A quadrilateral in the magnetic field B = 3

The vertices are (0, 0), (3, 0), (2, 3) and (0, 2). Bound the lowest eigenvalue λ₁ of the continuum (−i∇ − A)², with curl A = B and hard walls.

Bounds, including that on |A|, are rounded outwards (lower ones down, upper ones up). Percentages come from the printed bounds.

The flux is 3×6.5/2π = 3.10 quanta. Take A = B(−0.4y + 0.4, 0.6x − 0.9).

corner | A/B | squared
(0, 0) | (0.4, −0.9) | 0.97
(3, 0) | (0.4, 0.9) | 0.97
(2, 3) | (−0.8, 0.3) | 0.73
(0, 2) | (−0.4, −0.9) | 0.97

So |A| ≤ 0.985B, and by the triangle inequality no √λₙ moves faster than 0.985 per unit of B. If the bound so carried for level n exceeds Ritz value n − 1, Lehmann–Goerisch restores tight lower bounds below n. Each step thus spends at least one level. At B = 0, where Lehmann–Goerisch starts the chain from Liu's bound on a higher level, 3.1051 ≤ λ₁ ≤ 3.1052. Each row carries one bound to the next field, checks it against the Ritz value below it, and encloses λ₁ there.

at the old B | new B | carried bound | Ritz | λ₁
λ₂₁ ≥ 50.84 | 0.04 | (√50.84 − 0.0394)² ≥ 50.27 | λ₂₀ ≤ 49.57 | 3.105 to 3.106
λ₂₀ ≥ 49.08 | 0.26 | (√49.08 − 0.2167)² ≥ 46.09 | λ₁₉ ≤ 45.75 | 3.112 to 3.113
λ₁₈ ≥ 44.61 | 0.52 | (√44.61 − 0.2561)² ≥ 41.25 | λ₁₇ ≤ 40.90 | 3.132 to 3.133
λ₁₇ ≥ 40.49 | 0.64 | (√40.49 − 0.1182)² ≥ 38.99 | λ₁₆ ≤ 38.59 | 3.146 to 3.147
λ₁₆ ≥ 38.26 | 0.7 | (√38.26 − 0.0591)² ≥ 37.53 | λ₁₅ ≤ 37.29 | 3.154 to 3.155
λ₁₅ ≥ 36.99 | 0.74 | (√36.99 − 0.0394)² ≥ 36.51 | λ₁₄ ≤ 36.21 | 3.160 to 3.161
λ₁₄ ≥ 36.05 | 0.98 | (√36.05 − 0.2364)² ≥ 33.26 | λ₁₃ ≤ 32.90 | 3.202 to 3.203
λ₁₃ ≥ 32.80 | 1.16 | (√32.80 − 0.1773)² ≥ 30.80 | λ₁₂ ≤ 30.61 | 3.240 to 3.241
λ₁₂ ≥ 30.43 | 1.44 | (√30.43 − 0.2758)² ≥ 27.46 | λ₁₁ ≤ 27.30 | 3.313 to 3.314
λ₁₁ ≥ 27.19 | 1.54 | (√27.19 − 0.0985)² ≥ 26.17 | λ₁₀ ≤ 26.07 | 3.342 to 3.343
λ₁₀ ≥ 25.86 | 1.64 | (√25.86 − 0.0985)² ≥ 24.86 | λ₉ ≤ 24.76 | 3.374 to 3.375
λ₉ ≥ 24.63 | 2 | (√24.63 − 0.3546)² ≥ 21.23 | λ₈ ≤ 20.99 | 3.503 to 3.504
λ₈ ≥ 20.95 | 2.24 | (√20.95 − 0.2364)² ≥ 18.84 | λ₇ ≤ 18.69 | 3.601 to 3.602
λ₇ ≥ 18.67 | 2.4 | (√18.67 − 0.1576)² ≥ 17.33 | λ₆ ≤ 17.21 | 3.673 to 3.674
λ₆ ≥ 17.16 | 2.8 | (√17.16 − 0.394)² ≥ 14.05 | λ₅ ≤ 13.87 | 3.870 to 3.871
λ₅ ≥ 13.86 | 3 | (√13.86 − 0.197)² ≥ 12.43 | λ₄ ≤ 12.04 | 3.97900 to 3.97902

After 16 steps with 561 quintic functions (2.2 s), 3.97900 ≤ λ₁ ≤ 3.97902, a width of 0.0023% of the magnetic shift, which is about 3.97902 − 3.1051 = 0.87392. Also 6.171 ≤ λ₂ ≤ 6.172 and 9.298 ≤ λ₃ ≤ 9.299. The Landau bound λ₁ ≥ B reaches 75% of λ₁, and the diamagnetic bound, which is the field-free 3.1051, reaches 78%. Uncertified, the field-free state has the position covariance C ≈ [0.210, −0.002; −0.002, 0.210], so its shift B² det C/tr C ≈ 0.945 in the best linear gauge is 1.08 times the true one.